Local energies for the transverse-field Ising model on a star with four arms

The bonds ⟨ij⟩ are 1–2, 1–3, 1–4, 1–5. With Pauli matrices, H = Σ J ZᵢZⱼ − Σ h Xᵢ. Enclose the lowest eigenvalue E₀ for
  (a) J = −1; h = 2
  (b) J = 1; h = 4 on site 1 and 3 elsewhere
  (c) J = −2; h = 3

Bounds are rounded outwards (lower ones down, upper ones up). Percentages come from the rounded numbers as printed.

(a) No off-diagonal element is positive, so by Perron–Frobenius some ground state is nonnegative and has every symmetry. Up to the site permutations (2 3 4 5) and (2 3), and flipping all spins, the amplitudes (with their weights) are ψ₁ on ↑↑↑↑↑ (2), ψ₂ on ↓↑↑↑↑ (2), ψ₃ on ↑↓↑↑↑ (8), ψ₄ on ↓↓↑↑↑ (8), ψ₅ on ↑↓↓↑↑ (12). The weight w counts the configurations that share an amplitude. H is symmetric for the squared norm Σ wψ², and ⟨H⟩ = Σ wψ(Hψ)/Σ wψ². On the amplitudes, H acts as
  (Hψ)₁ = −4ψ₁ − 2ψ₂ − 8ψ₃
  (Hψ)₂ = −2ψ₁ + 4ψ₂ − 8ψ₄
  (Hψ)₃ = −2ψ₁ − 2ψ₃ − 2ψ₄ − 6ψ₅
  (Hψ)₄ = −2ψ₂ − 2ψ₃ + 2ψ₄ − 6ψ₅
  (Hψ)₅ = −4ψ₃ − 4ψ₄ − 2ψ₅
The row sums are −14, −6, −12, −8, −10, so E₀ ≥ −14 (Gershgorin).

For any positive ψ, the lowest level is a weighted average of the entry-by-entry ratios Hψ/ψ, as the overlap of ψ with that nonnegative ground state shows. So the least ratio is a lower bound (Barta), while ⟨H⟩ is an upper bound. ψ = (6, 3, 4, 3, 3) gives Hψ = (−62, −24, −44, −26, −34), with ratios of about −10.33, −8, −11, −8.67, −11.33. The least gives E₀ ≥ −34/3 ≥ −11.3334, and ⟨H⟩ = (−744 − 144 − 1408 − 624 − 1224)/(72 + 18 + 128 + 72 + 108) = −2072/199 ≤ −10.4120.

ψ = (18, 7, 13, 8, 10) gives Hψ = (−190, −72, −138, −84, −104), with ratios of about −10.56, −10.29, −10.62, −10.5, −10.4. The least gives E₀ ≥ −138/13 ≥ −10.6154, and ⟨H⟩ = (−6840 − 1008 − 14352 − 5376 − 12480)/(648 + 98 + 1352 + 512 + 1200) = −6676/635 ≤ −10.5133.

ψ = (57, 22, 41, 25, 31) gives Hψ = (−600, −226, −432, −262, −326), with ratios of about −10.53, −10.27, −10.54, −10.48, −10.52. The least gives E₀ ≥ −432/41 ≥ −10.5366, and ⟨H⟩ = (−68400 − 9944 − 141696 − 52400 − 121272)/(6498 + 968 + 13448 + 5000 + 11532) ≤ −10.5141.

Hence −10.5366 ≤ E₀ ≤ −10.5141, a gap of 0.35% of the trial energy's depth below the best unsymmetrized configuration (at −4). Numerically (uncertified) E₀ ≈ −10.5143, so the lower bound has over 99% of the slack.

(b) Now
  (Hψ)₁ = 4ψ₁ − 4ψ₂ − 12ψ₃
  (Hψ)₂ = −4ψ₁ − 4ψ₂ − 12ψ₄
  (Hψ)₃ = −3ψ₁ + 2ψ₃ − 4ψ₄ − 9ψ₅
  (Hψ)₄ = −3ψ₂ − 4ψ₃ − 2ψ₄ − 9ψ₅
  (Hψ)₅ = −6ψ₃ − 6ψ₄ − 4ψ₅
The row sums are −12, −20, −14, −18, −16, so E₀ ≥ −20.

ψ = (4, 6, 4, 5, 4) gives Hψ = (−56, −100, −60, −80, −70), with ratios of about −14, −16.67, −15, −16, −17.5. The least gives E₀ ≥ −35/2 = −17.5, and ⟨H⟩ = (−448 − 1200 − 1920 − 3200 − 3360)/(32 + 72 + 128 + 200 + 192) = −211/13 ≤ −16.2307.

ψ = (10, 17, 11, 14, 12) gives Hψ = (−160, −276, −172, −231, −198), with ratios of about −16, −16.24, −15.64, −16.5, −16.5. The least gives E₀ ≥ −33/2 = −16.5, and ⟨H⟩ = (−3200 − 9384 − 15136 − 25872 − 28512)/(200 + 578 + 968 + 1568 + 1728) ≤ −16.2840.

ψ = (48, 83, 52, 69, 59) gives Hψ = (−764, −1352, −847, −1126, −962), with ratios of about −15.92, −16.29, −16.29, −16.32, −16.31. The least gives E₀ ≥ −1126/69 ≥ −16.3189, and ⟨H⟩ = (−73344 − 224432 − 352352 − 621552 − 681096)/(4608 + 13778 + 21632 + 38088 + 41772) ≤ −16.2896.

Hence −16.3189 ≤ E₀ ≤ −16.2896, a gap of 0.24% of the trial energy's depth below the best unsymmetrized configuration (at −4). Numerically E₀ ≈ −16.2900, so the lower bound has 99% of the slack.

(c) Now
  (Hψ)₁ = −8ψ₁ − 3ψ₂ − 12ψ₃
  (Hψ)₂ = −3ψ₁ + 8ψ₂ − 12ψ₄
  (Hψ)₃ = −3ψ₁ − 4ψ₃ − 3ψ₄ − 9ψ₅
  (Hψ)₄ = −3ψ₂ − 3ψ₃ + 4ψ₄ − 9ψ₅
  (Hψ)₅ = −6ψ₃ − 6ψ₄ − 3ψ₅
The row sums are −23, −7, −19, −11, −15, so E₀ ≥ −23.

ψ = (6, 3, 4, 3, 3) gives Hψ = (−105, −30, −70, −36, −51), with ratios −17.5, −10, −17.5, −12, −17. The least gives E₀ ≥ −35/2 = −17.5, and ⟨H⟩ = (−1260 − 180 − 2240 − 864 − 1836)/(72 + 18 + 128 + 72 + 108) = −3190/199 ≤ −16.0301.

ψ = (20, 6, 13, 7, 9) gives Hψ = (−334, −96, −214, −110, −147), with ratios of about −16.7, −16, −16.46, −15.71, −16.33. The least gives E₀ ≥ −167/10 = −16.7, and ⟨H⟩ = (−13360 − 1152 − 22256 − 6160 − 15876)/(800 + 72 + 1352 + 392 + 972) ≤ −16.3890.

ψ = (89, 26, 56, 29, 38) gives Hψ = (−1462, −407, −920, −472, −624), with ratios of about −16.43, −15.65, −16.43, −16.28, −16.42. The least gives E₀ ≥ −115/7 ≥ −16.4286, and ⟨H⟩ = (−260236 − 21164 − 412160 − 109504 − 284544)/(15842 + 1352 + 25088 + 6728 + 17328) ≤ −16.3949.

Hence −16.4286 ≤ E₀ ≤ −16.3949, a gap of 0.40% of the trial energy's depth below the best unsymmetrized configuration (at −8). Numerically E₀ ≈ −16.3956, so the lower bound has 98% of the slack.